A quantum dot of 13 unit cubes in three layers

Layer 1:
· · A ·
· B C ·
· D E ·

Layer 2:
· · F ·
· · G H
I J K ·

Layer 3:
· · · ·
· · L ·
· · M ·

Layers are stacked along z, with x to the right and y up the page. Bound the lowest eigenvalue λ of the continuum −∇² in the union of A to M, with ψ = 0 on its surface. How is the kinetic energy shared between the directions?

Bounds, including the ranges in percent, are rounded outwards (lower ones down, upper ones up). Gaps and those ranges come from the printed bounds.

Enlarging the dot lowers λ, so the enclosing 4×3×3 box gives λ ≥ π²(1/16 + 1/9 + 1/9) ≥ 2.810. The ball of the same volume 13, with a radius just under 1.4587, lies lower too (Faber–Krahn), so λ ≥ π²/1.4587² ≥ 4.638. Along a wall-to-wall chord of length ℓ, the kinetic energy is at least π²/ℓ² per unit probability. Summed over the axis-parallel chords through a point, 1/ℓ² is 1/9 + 1/9 + 1/9 = 1/3 in K; 1/9 + 1/9 + 1/4 = 17/36 in C, E and G; 1/4 + 1/4 + 1/4 = 3/4 in D; 1/9 + 1/4 + 1 = 49/36 in A, F, J, L and M; 1/4 + 1/4 + 1 = 3/2 in B; 1/9 + 1 + 1 = 19/9 in I; and no less in H. So λ ≥ π²/3 ≥ 3.289.

A plane section, which costs at least its own lowest level (certified separately), can replace two of the chords. Each cube then pays for its section and for the chord normal to it.

normal | sections and their lower bounds | a cheapest cube | λ ≥
x | ACEFGKLM 2.72; BDJ 9.58; H, I 19.73 | K: 2.72 + π²/9 | 3.81
y | DEIJKM 4.47; BCGHL 7.68; AF 12.33 | E: 4.47 + π²/9 | 5.56
z | ABCDE 4.69; FGHIJK 7.66; LM 12.33 | C: 4.69 + π²/9 | 5.78

The inscribed 1×3×2 box ACEFGK gives λ ≤ 49π²/36 ≤ 13.44. A better trial state mixes the normalized ground states of four boxes, each extended by zero: u₁ on ACEFGK (1×3×2, level 13.44), u₂ on CEGKLM (1×2×3, level 13.44), u₃ on BCDE (2×2×1, level 14.81) and u₄ on DEJK (2×1×2, level 14.81). Where they overlap, (∫uᵢuⱼ, ∫∇uᵢ·∇uⱼ) is (0.656, 7.92) for u₁u₂; (0.291, 1.77) for u₁u₃ and u₂u₄; (0.214, 1.30) for u₁u₄ and u₂u₃; (0.360, 2.67) for u₃u₄. These are rounded to the safe side, and ψ = 9u₁ + 9u₂ + 10u₃ + 10u₄ has ∫ψ² ≥ 722.072 and ∫|∇ψ|² ≤ 8061.52, so λ ≤ 11.17.

Hersch's method gives each shared face its own number p, and adds p∫ψ² over that face to the energy on one side and −p∫ψ² on the other, which changes nothing in total. Each cube then separates into intervals with these Robin coefficients at their ends (∞ at walls), and λ is at least the lowest cube's level. The table gives each interval's two coefficients and its ground state, with rounded constants and coordinates measured within the cube, and adds up the exact levels, each rounded down.

cube | x ends: ground state | y | z | level ≥
A | (∞, ∞): sin(πx) | (−1.9, ∞): sinh(1.80(1−y)) | (∞, −0.2): sin(1.43z) | 9.86 − 3.24 + 2.05 = 8.67
B | (∞, −1.6): sinh(1.43x) | (−0.7, ∞): sin(0.921(1−y)) | (∞, ∞): sin(πz) | −2.04 + 0.84 + 9.86 = 8.66
C | (1.6, ∞): sin(2.20(1−x)) | (0, 1.9): cos(1.06y) | (∞, 0): sin(πz/2) | 4.83 + 1.12 + 2.46 = 8.41
D | (∞, −0.5): sin(1.17x) | (∞, 0.7): sin(1.92y) | (∞, 0.6): sin(1.88z) | 1.35 + 3.68 + 3.53 = 8.56
E | (0.5, ∞): sin(1.84(1−x)) | (∞, 0): sin(πy/2) | (∞, 0.1): sin(1.63z) | 3.37 + 2.46 + 2.66 = 8.49
F | (∞, ∞): sin(πx) | (−2.1, ∞): sinh(2.03(1−y)) | (0.2, ∞): sin(1.69(1−z)) | 9.86 − 4.12 + 2.85 = 8.59
G | (∞, 3.3): sin(2.49x) | (−0.1, 2.1): sin(1.02(1−y) + 0.45) | (0, 2.1): cos(1.09z) | 6.22 + 1.04 + 1.19 = 8.45
H | (−3.3, ∞): sinh(3.29(1−x)) | (∞, ∞): sin(πy) | (∞, ∞): sin(πz) | −10.83 + 9.86 + 9.86 = 8.89
I | (∞, −3.3): sinh(3.29x) | (∞, ∞): sin(πy) | (∞, ∞): sin(πz) | −10.83 + 9.86 + 9.86 = 8.89
J | (3.3, −1.6): sinh(1.55x + 0.51) | (∞, ∞): sin(πy) | (−0.6, ∞): sin(1.05(1−z)) | −2.40 + 9.86 + 1.10 = 8.56
K | (1.6, ∞): sin(2.20(1−x)) | (∞, 0.1): sin(1.63y) | (−0.1, 1.9): sin(0.990(1−z) + 0.48) | 4.83 + 2.66 + 0.97 = 8.46
L | (∞, ∞): sin(πx) | (0.2, ∞): sin(1.69(1−y)) | (−2.1, ∞): sinh(2.03(1−z)) | 9.86 + 2.85 − 4.12 = 8.59
M | (∞, ∞): sin(πx) | (∞, −0.2): sin(1.43y) | (−1.9, ∞): sinh(1.80(1−z)) | 9.86 + 2.05 − 3.24 = 8.67

Hence λ ≥ 8.41, set by C, which beats the planes' 5.78. Subdividing tightens this. Each row below uses the optimal p on its grid for the lower bound, and Rayleigh–Ritz with piecewise triquadratic functions for the upper one. Graded parts grow as 1:3:5 from both ends.

parts per side | numbers p | functions | lower | upper | gap/upper | time
1 | 17 | 35 | 8.51 | 10.10 | 16% | 8 ms
2 equal | 224 | 519 | 8.94 | 9.87 | 9.4% | 30 ms
4 equal | 2144 | 5327 | 9.32 | 9.77 | 4.6% | 0.3 s
4 graded | 2144 | 5327 | 9.43 | 9.74 | 3.2% | 0.3 s
6 graded | 7632 | 19415 | 9.56 | 9.72 | 1.6% | 3.5 s

Let T be the ground state's kinetic energy along one axis. Multiplying that term by t is the same as dividing lengths along the axis by √t, and the new level is at most 9.72 + (t − 1)T.

axis | t | lower | upper | hence
x | 0.64 | 7.56 | 7.77 | T ≤ 6.00
x | 1.44 | 11.12 | 11.46 | T ≥ 3.18
y | 0.64 | 8.35 | 8.61 | T ≤ 3.81
y | 1.44 | 10.39 | 10.71 | T ≥ 1.52
z | 0.64 | 8.38 | 8.64 | T ≤ 3.73
z | 1.44 | 10.38 | 10.70 | T ≥ 1.50

With 9.56 ≤ λ ≤ 9.72, T is 32% to 63% of λ along x (the best trial state has 47.5%), 15% to 40% of λ along y (the best trial state has 26.5%) and 15% to 40% of λ along z (the best trial state has 26.0%).